The third heavy-hole miniband of a Ge/SiGe superlattice with ten layers in 32.3 nm

At zero in-plane momentum, a heavy hole's envelope u(z) has H = −(d/dz) p (d/dz) + V, with p = (38.1/m) meV nm² for a relative mass m. These model layers repeat without end:

layer | material | d (nm) | V (meV) | m
1 | Si0.3Ge0.7 | 2 | 210 | 0.22
2 | Ge | 6 | 0 | 0.2
3 | Si0.3Ge0.7 | 2 | 210 | 0.22
4 | Ge | 5 | 0 | 0.2
5 | Si0.3Ge0.7 | 1.5 | 210 | 0.22
6 | Ge | 4 | 0 | 0.2
7 | Si0.3Ge0.7 | 2 | 210 | 0.22
8 | Ge | 5 | 0 | 0.2
9 | Si0.3Ge0.7 | 0.8 | 210 | 0.22
10 | Ge | 4 | 0 | 0.2

Enclose miniband 3 for all Bloch vectors, in meV.

All bounds are rounded outwards (lower ones down, upper ones up). Widths, gaps and percentages come from the printed bounds.

A free (Neumann) cut lets u jump, so it can only lower the levels. A hard (Dirichlet) one forces u = 0, and can only raise them. Neither leaves any dependence on the Bloch vector. Cutting all ten interfaces leaves boxes with levels V + p(jπ/d)², from j = 0 if free and j = 1 if hard. Here p ≈ 173.2, 190.5, 173.2, 190.5, 173.2, 190.5, 173.2, 190.5, 173.2, 190.5 and pπ²/d² ≈ 427, 52.2, 427, 75.2, 760, 118, 427, 75.2, 2671, 118. Rounded outwards, the free levels start 0, 0, 0, 0 and the hard ones 53, 76, 76, 118.

Cutting through the middles of layers 1, 3, 5, 7 and 9 leaves five wells.

between layers | lowest free levels ≥ | lowest hard levels ≤
1 and 3 | 25.72, 98.93 | 32.52, 129.54
3 and 5 | 31.22, 121.17 | 44.76, 178.38
5 and 7 | 40.99 | 62.55
7 and 9 | 26.58, 115.02 | 48.65, 193.94
9 and 1 | 34.73 | 69.05

Sorted, these put miniband 3 in [31.22, 48.65] and miniband 4 above 34.73, which doesn't separate them.

Each level is certified by a count. A layer's solution with end values u and w gives ⟨H − E⟩ = a(u² + w²) − 2buw, where q = √(|E − V|/p), a = pq cot qd and b = pq/sin qd (hyperbolic if E < V). Adding these forms gives an exact Schur complement, a cyclic matrix in which neighbouring interfaces couple by −b (the last by +b if u is antiperiodic). So the levels below E number Σ ⌊qd/π⌋, over layers with E > V, plus that matrix's negative pivots (Wittrick–Williams).

By Floquet theory the bottom of miniband 3 is the third periodic level. At E = 36.22, with p and q unrounded in the later columns:

layer | E − V | q | qd | a | b
1 | −173.78 | 1.0017 | 2.003 | 179.909 | 47.661
2 | 36.22 | 0.4360 | 2.616 | −143.294 | 165.629
3 | −173.78 | 1.0017 | 2.003 | 179.909 | 47.661
4 | 36.22 | 0.4360 | 2.180 | −57.983 | 101.301
5 | −173.78 | 1.0017 | 1.503 | 191.561 | 81.241
6 | 36.22 | 0.4360 | 1.744 | −14.547 | 84.330
7 | −173.78 | 1.0017 | 2.003 | 179.909 | 47.661
8 | 36.22 | 0.4360 | 2.180 | −57.983 | 101.301
9 | −173.78 | 1.0017 | 0.801 | 260.949 | 194.932
10 | 36.22 | 0.4360 | 1.744 | −14.547 | 84.330

From the interface before layer 1, the diagonal is 165.362, 36.615, 36.615, 121.926, 133.578, 177.014, 165.362, 121.926, 202.966, 246.402 and the corner entry −84.330. These rounded entries have pivots 165, 22.9, −1162, 124, 50.7, 46.9, 13.9, −42.0, 447, 9.6, of the same signs as the exact ones, so the count is 0 + 2 = 2 and the bottom is above 36.22.

The top of miniband 3 is the third antiperiodic level. At E = 36.46:

layer | E − V | q | qd | a | b
1 | −173.54 | 1.0010 | 2.002 | 179.803 | 47.697
2 | 36.46 | 0.4375 | 2.625 | −146.679 | 168.702
3 | −173.54 | 1.0010 | 2.002 | 179.803 | 47.697
4 | 36.46 | 0.4375 | 2.187 | −59.073 | 102.153
5 | −173.54 | 1.0010 | 1.502 | 191.468 | 81.278
6 | 36.46 | 0.4375 | 1.750 | −15.091 | 84.696
7 | −173.54 | 1.0010 | 2.002 | 179.803 | 47.697
8 | 36.46 | 0.4375 | 2.187 | −59.073 | 102.153
9 | −173.54 | 1.0010 | 0.801 | 260.890 | 194.960
10 | 36.46 | 0.4375 | 1.750 | −15.091 | 84.696

From the interface before layer 1, the diagonal is 164.712, 33.124, 33.124, 120.730, 132.395, 176.377, 164.712, 120.730, 201.817, 245.799 and the corner entry 84.696. These rounded entries have pivots 165, 19.3, −1441, 122, 47.1, 36.0, −34.3, 187, 146, −4.0, of the same signs as the exact ones, so the count is 0 + 3 = 3 and the top is below 36.46.

Bisecting on the same count gives the levels for each choice of cut:

cut at | bottom ≥ | top ≤ | excess over the last row's width | time
every interface | 0 | 76 | 3.4×10⁴% | –
every barrier | 31.22 | 48.65 | 7681% | 0.3 s
middle of layer 1 only | 36.191 | 36.553 | 62% | 67 ms on average
middle of layer 2 only | 31.6 | 51.2 | 8650% | –
middle of layer 3 only | 33.80 | 37.93 | 1744% | –
middle of layer 4 only | 34.6 | 49.3 | 6463% | –
middle of layer 5 only | 34.03 | 42.01 | 3463% | –
middle of layer 6 only | 35.06 | 37.76 | 1105% | –
middle of layer 7 only | 35.900 | 36.533 | 183% | –
middle of layer 8 only | 35.2 | 47.1 | 5213% | –
middle of layer 9 only | 36.10 | 43.89 | 3378% | –
middle of layer 10 only | 36.228 | 36.837 | 172% | –
no cut | 36.228 | 36.452 | – | 52 ms

The free cut in layer 3 loses about 2.4 at the bottom. Adding γu² just after it and subtracting γu² just before it changes nothing in the uncut crystal, but makes the bound 35.590 at γ = 120, 36.220 at γ = 240 and 32.786 at γ = 470 meV nm. These γ are chosen from the uncut crystal's edge state, as about half, once and twice its p(du/dz)/u ≈ 235 there.

With no cut, the bottom is also at most 36.229 and the top at least 36.451, so the width lies in [0.222, 0.224]. Miniband 2 ends in [31.432, 31.433], so the gap below lies in [4.795, 4.797]. Miniband 4 starts in [51.121, 51.122], so the gap above lies in [14.669, 14.671].